Exact dimer ground states of a spin-(1, 1, ½, ½) chain with two dimers per cell

Each cell n ∈ ℤ has spins aₙ, bₙ, cₙ and dₙ of lengths 1, 1, ½ and ½ (ħ = 1), in that order. With Tₙ = aₙ + bₙ and Uₙ = cₙ + dₙ,

H = D + λV, D = Σₙ [0.5 Tₙ² + 0.5 Uₙ²], V = Σₙ [dₙ·Tₙ₊₁ + cₙ·Tₙ + 2 bₙ·Uₙ].

Singlets on these dimers have energy 0. Bracket the range −λ₋ ≤ λ ≤ λ₊ in which no state is lower.

Bounds are rounded outwards (lower ones down, upper ones up), but values after ≈ are rounded to the nearest. Percentages come from the printed bounds.

If C is a spin, or a sum of spins, outside a dimer of total spin T, and has length at most ℓ, then −r T²/2 ≤ C·T ≤ ℓ T²/2, with r = 1 for ℓ = ½ and ℓ + 1 otherwise, the triplet being the worst case. H ≥ 0 as long as each dimer's term in D pays for its terms in λV.

For λ > 0, the terms of V, grouped by dimer, obey (dₙ₋₁ + cₙ)·Tₙ ≥ −2 Tₙ²/2 and 2 bₙ·Uₙ ≥ −4 Uₙ²/2, so λ₊ ≥ 1/4. H is also the sum of the translates of

0.5 T₂² + 0.5 U₂² + λ[d₁·T₂ + c₂·T₂ + 2 b₂·U₂],

which on d₁…d₂ first turns negative at |λ| = 0.3943 for total spin ½, 0.4617 for 3/2 and 1.7578 for 5/2 (and no sooner for any other), so λ₊ ≥ 0.394.

Any state with ⟨λV⟩ < 0 wins once |λ| > ⟨D⟩/|⟨V⟩|. Trial states that gained little or nothing are left out. As a product state that repeats every two cells, couple a₁ + c₁ (spin 3/2) with b₁ to total spin ½, pointing up, so that ⟨a₁·b₁⟩ = −5/3, ⟨b₁·c₁⟩ = −5/6, ⟨aᶻ₁⟩ = 5/9, ⟨cᶻ₁⟩ = 5/18 and ⟨bᶻ₁⟩ = −1/3; likewise a₂ + c₂ with b₂, pointing down; point d₁ up and d₂ down. Per cell this has ⟨D⟩ = 11/9 and ⟨V⟩ = −22/9, so λ₊ ≤ 1/2. The best state of a finite run, with singlets elsewhere, gives λ₊ ≤ 0.4466 on a₁…d₁ (total spin 1), 0.4367 on c₁…d₂ (1), 0.4179 on a₁…d₂ (1) and 0.4155 on c₁…d₃ (1). Matrix-product states of bond dimension χ give λ₊ ≤ 1.6530/4.0111 ≤ 0.4122 (χ = 4), 1.4887/3.7282 ≤ 0.3994 (χ = 8) and 1.4197/3.5599 ≤ 0.3989 (χ = 16). Sharing each term among its copies in a cluster, equally or optimally, gives these lower bounds on λ₊:

best cluster tried of each length | equal shares | optimized | short of 0.3989 by | time
d₁…d₂ | 0.3943 | 0.3943 | 1.2% | 0.03 s
d₁…a₃ | 0.3943 | 0.3943 | 1.2% | 0.03 s
b₁…d₂ | 0.2499 | 0.3946 | 1.1% | 0.05 s
a₁…d₂ | 0.379 | 0.3963 | 0.65% | 0.2 s
d₁…d₃ | 0.3943 | 0.3974 | 0.38% | 0.4 s
d₁…a₄ | 0.3943 | 0.3974 | 0.38% | 5 s

So 0.3974 ≤ λ₊ ≤ 0.3989. The lower bound comes from the row d₁…d₃, and the upper from the state with χ = 16, by separate certificates that are not printed.

For λ < 0, the terms of −V, grouped by dimer, obey −(dₙ₋₁ + cₙ)·Tₙ ≥ −Tₙ²/2 and −2 bₙ·Uₙ ≥ −2 Uₙ²/2, so λ₋ ≥ 1/2. H is also the sum of the translates of

0.5 T₂² + 0.5 U₂² + λ[d₁·T₂ + c₂·T₂ + 2 b₂·U₂],

which on d₁…d₂ first turns negative at |λ| = 0.7739 for total spin ½, 0.6534 for 3/2, 0.7757 for 5/2 and 1.0000 for 7/2, so λ₋ ≥ 0.653.

As a product state that repeats every cell, couple b₁ + d₁ (spin 3/2) with a₁ to total spin ½, pointing up, so that ⟨a₁·b₁⟩ = −5/3, ⟨a₁·d₁⟩ = −5/6, ⟨bᶻ₁⟩ = 5/9, ⟨dᶻ₁⟩ = 5/18 and ⟨aᶻ₁⟩ = −1/3; point c₁ up. Per cell this has ⟨D⟩ = 11/9 and ⟨V⟩ = 140/81, so λ₋ ≤ 99/140 ≈ 0.7071. Finite runs give λ₋ ≤ 0.6924 on c₁…d₂ (total spin 1), 0.6704 on a₁…d₂ (1) and 0.6675 on c₁…d₃ (1). Matrix-product states give λ₋ ≤ 0.8874/1.3342 ≤ 0.6652 (χ = 8) and 0.8720/1.3150 ≤ 0.6632 (χ = 16). Clusters give these lower bounds on λ₋:

best cluster tried of each length | equal shares | optimized | short of 0.6632 by | time
d₁…d₂ | 0.6534 | 0.6534 | 1.5% | 0.01 s
d₁…a₃ | 0.6534 | 0.6534 | 1.5% | 0.02 s
d₁…b₃ | 0.5609 | 0.6541 | 1.4% | 0.05 s
a₁…d₂ | 0.617 | 0.6559 | 1.1% | 0.1 s
d₁…d₃ | 0.6534 | 0.6576 | 0.84% | 0.4 s
d₁…a₄ | 0.6534 | 0.6576 | 0.84% | 4 s

So 0.6576 ≤ λ₋ ≤ 0.6632. The lower bound comes from the row d₁…d₃, and the upper from the state with χ = 16, by separate certificates that are not printed.